The low levels of HeH₄⁵⁺ as a piece of the face-centred cubic lattice

Nuclei 1–5, of charges 1, 1, 2, 1, 1, are fixed at (0,0,1), (0,1,0), (1,1,1), (1,2,2) and (2,2,1), in units of 2.5/√2. An electron in ℝ³, at distances r₁, …, r₅ from them, has H = −½Δ − 1/r₁ − 1/r₂ − 2/r₃ − 1/r₄ − 1/r₅ in atomic units. Which levels lie below −1.805, and in what order?

Bounds are rounded outwards (lower ones down, upper ones up). Gaps come from the printed bounds.

The point group C₂ makes the sites within {1,5} and {2,4} equivalent. Its 2 symmetry sectors are named here by a function that belongs to each, about the centroid, (s) being the invariant one. The second level of (s) is called 2(s). One s orbital on each of the 5 sites spans 3×(s) and 2×(z), and the 15 p orbitals span 7×(s) and 8×(z).

The table gives the distances Rᵢⱼ and, from their unrounded values, the potential of the other charges Zⱼ and ⟨H⟩ (rounded up) in each nucleus's own 1s orbital.
site | to 1 | to 2 | to 3 | to 4 | to 5 | Σ Zⱼ/Rᵢⱼ | 1s energy
1 | 0 | 2.5 | 2.5 | 4.33 | 5 | 1.63 | −2.10
2 | 2.5 | 0 | 2.5 | 4.33 | 4.33 | 1.66 | −2.13
3 | 2.5 | 2.5 | 0 | 2.5 | 2.5 | 1.60 | −3.59

By Birman–Schwinger, the levels below −(1.9)²/2 are as many as the eigenvalues above 1.9 of Σ ZᵢPᵢₙ/n, where Zᵢ is site i's charge and Pᵢₙ projects on its shell n of Sturmians (hydrogen orbitals with exponent 1.9) in the inner product of −½Δ + 1.805. Past shell N, replacing 1/n by 0 can only lower that count, and by 1/(N+1) only raise it. The larger count is finite once 6/(N+1) < 1.9, from N = 3 on. Interval arithmetic gives these numbers of levels in each sector, and of states in all:
N | (s) | (z) | states | time
2 | ≥1 | ≥0 | ≥1 | 5 ms
3 | 1–5 | 0–4 | 1–9 | 20 ms
4 | 1–5 | 1–3 | 2–8 | 30 ms
6 | 3 | 2 | 5 | 70 ms
So exactly 5 states, not counting spin, lie below −1.805.

Moving the exponent from 1.9 until a count changes encloses each level E.
level | N=4 (0.1 s) | N=6 (0.3 s) | N=10 (3.6 s) | functions | last gap/(−E)
1(s) | [−4.04, −2.99] | [−3.75, −3.42] | [−3.641, −3.555] | 965 | 2%
2(s) | [−2.48, −1.76] | [−2.3, −2.1] | [−2.245, −2.207] | 965 | 2%
3(s) | [−2.19, −1.52] | [−2.01, −1.86] | [−1.973, −1.951] | 965 | 1%
1(z) | [−2.48, −1.89] | [−2.36, −2.27] | [−2.339, −2.323] | 960 | 0.7%
2(z) | [−2.24, −1.71] | [−2.093, −1.992] | [−2.066, −2.051] | 960 | 0.7%
Of 6 pairs of levels in different sectors, these columns order 2, 4 and 6. N = 10 proves 1(s) < 1(z) < 2(s) < 2(z) < 3(s). For the ground level, the first table's −3.59 is a better ceiling.

The first excitation, to 1(z), costs between 1.25 and 1.32.

With all lengths times 2, N = 10 gives 1(s) in [−2.94, −2.62], 1(z) in [−1.442, −1.399], 2(s) in [−1.450, −1.385], 2(z) in [−1.372, −1.310] and 3(s) in [−1.359, −1.276]. These enclosures don't show that any pair changes order.